Deep tunnelling of CCl₃ in 1,1,1-trichloro-2-iodoethane

The CCl₃ group of 1,1,1-trichloro-2-iodoethane (SMILES ClC(Cl)(Cl)CI) turns about its C–C bond. In cm⁻¹, on 2π-periodic functions,

H = −0.28 d²/dφ² + V, V = 2921(1 − cos 3φ)/2 + 64(1 − cos 6φ)/2.

V was fitted to MP2/def2-TZVP energies along a relaxed scan, and F = 0.28 comes from the reduced moment of inertia; the rounded numbers define H.

The ground state, of energy E₀, has period 2π/3. The lowest level whose state gains a phase exp(2πi/3) over that angle lies higher by δ. Bound δ without subtracting two energies. All claims are about this model, not about experiment.

Bounds on E₀, δ and the integrals M and R are rounded outwards (lower ones down, upper ones up), but the tabulated q± and ψ± to the nearest. Ratios, percentages and bounds on δ come from the printed numbers.

Put θ = 3φ, let ψ be the ground state, and write M = ∫ψ² dθ and R = ∫ψ⁻² dθ over one period. Write the other state as fψ, with f(θ + 2π) = exp(2πi/3)f(θ). Then δ = min 2.52∫ψ²|f′|²/∫ψ²|f|². Over any period f changes by √3|f|, so by Cauchy–Schwarz 3|f|² ≤ R∫ψ²|f′|², and δ ≥ 7.56/(MR). Since 4·64 < 2921, V rises all the way from θ = 0 to π, and ψ falls. Now try f = 1 + (exp(2πi/3) − 1)t, with t(θ) = R⁻¹∫₀^θ ψ⁻². It has |f|² = 1 − 3t(1 − t), and ψ²t ≤ θ/R up to π, so ∫ψ²|f|² ≥ M − 3π²/R and δ ≤ 7.56/(MR − 3π²).

A rough E₀ is enough. With c = cos θ, exp(17.6c) has local energy 743.9048 − 1416.148c + 716.5952c² ≥ 44.25, which is Barta's lower bound. The state cos^70(θ/2) has ⟨c⟩ = 70/71 and energy 2.52·70²/556 + 2921/142 + 64·141/(71·72) ≈ 22.209 + 20.570 + 1.765. So 44.25 ≤ E₀ ≤ 44.55.

Start at the barrier top with ψ = 1, ψ′ = 0, and follow ψ″ = qψ, q = (V − E₀)/2.52, into the well. By Sturm's comparison a larger q makes ψ larger. On 6 steps of 30°, use q₊ = (max V − 44.25)/2.52 or q₋ = (min V − 44.55)/2.52, with values of ψ± at each step's end:

θ | V | q₋ | q₊ | ψ₋ | ψ₊
180° to 150° | 2921.0 to 2741.3 | 1070 | 1142 | 1.37×10⁷ | 2.41×10⁷
150° to 120° | 2741.3 to 2238.8 | 870.7 | 1070 | 7.43×10¹³ | 6.73×10¹⁴
120° to 90° | 2238.8 to 1524.5 | 587.3 | 870.8 | 2.67×10¹⁹ | 3.65×10²¹
90° to 60° | 1524.5 to 778.3 | 291.2 | 587.4 | 2.45×10²³ | 1.31×10²⁷
60° to 30° | 778.3 to 211.7 | 66.32 | 291.3 | 2.70×10²⁵ | 1.21×10³¹
30° to 0° | 211.7 to 0.0 | −17.68 | 66.44 | held | 1.33×10³³

The first entries are cosh(32.71π/6) and cosh(33.79π/6). ψ₋ is held constant from the step on which it would turn down, since the true ψ keeps rising. Integrating exactly, M ≤ 2∫ψ₊² ≤ 2.18×10⁶⁵ and R ≤ 2∫ψ₋⁻² ≤ 0.0612, which already proves δ ≥ 5.66×10⁻⁶⁴ cm⁻¹. The table refines the steps, and its starred rows use 44.5421 ≤ E₀ ≤ 44.5424, from 33 plane waves and a Schur complement.

steps | M | R | δ | upper/lower | time
6 | [8.50×10⁵⁰, 2.18×10⁶⁵] | [0.0591, 0.0612] | [5.66×10⁻⁶⁴, 1.51×10⁻⁴⁹] | 2.7×10¹⁴ | 1 ms
20 | [3.17×10⁵⁶, 6.43×10⁶⁰] | [0.05919, 0.05937] | [1.98×10⁻⁵⁹, 4.03×10⁻⁵⁵] | 20000 | 2 ms
100 | [1.78×10⁵⁸, 1.32×10⁵⁹] | [0.059195, 0.059208] | [9.67×10⁻⁵⁸, 7.18×10⁻⁵⁷] | 7.4 | 8 ms
500 | [3.93×10⁵⁸, 5.98×10⁵⁸] | [0.0591966, 0.0592011] | [2.13×10⁻⁵⁷, 3.25×10⁻⁵⁷] | 1.53 | 40 ms
2500 | [4.61×10⁵⁸, 5.10×10⁵⁸] | [0.0591970, 0.0592005] | [2.50×10⁻⁵⁷, 2.78×10⁻⁵⁷] | 1.11 | 200 ms
2500* | [4.61×10⁵⁸, 5.00×10⁵⁸] | [0.05920009, 0.05920036] | [2.55×10⁻⁵⁷, 2.78×10⁻⁵⁷] | 1.090 | 200 ms
20000* | [4.777×10⁵⁸, 4.826×10⁵⁸] | [0.059200200, 0.059200236] | [2.646×10⁻⁵⁷, 2.674×10⁻⁵⁷] | 1.011 | 1.5 s

At 2500 steps the rough E₀ accounts for 17% of ln(upper/lower). In the end E₀ is known to 0.0003 cm⁻¹ and δ to 2.8×10⁻⁵⁹, or 1.1% of itself; subtraction would need both levels to 61 digits (uncertified, it gives 2.6598×10⁻⁵⁷). Half a tunnelling period of the CCl₃ group in 1,1,1-trichloro-2-iodoethane is about 6.3×10⁴⁵ s. Mathieu's deep-well formula 15.12·√(2/π)·s^(3/4)·exp(−4√s), with s = 2921/2.52 ≈ 1159.13 and the term 64(1 − cos 6φ)/2 ignored, gives 1.72×10⁻⁵⁶, or 6.50 times the lower bound.

Gaps and ratios use the printed bounds unless stated. Intermediate decimals and uncertified values are each rounded from full precision. The final bounds are the row with 20000 steps, and the worked staircase is the first row.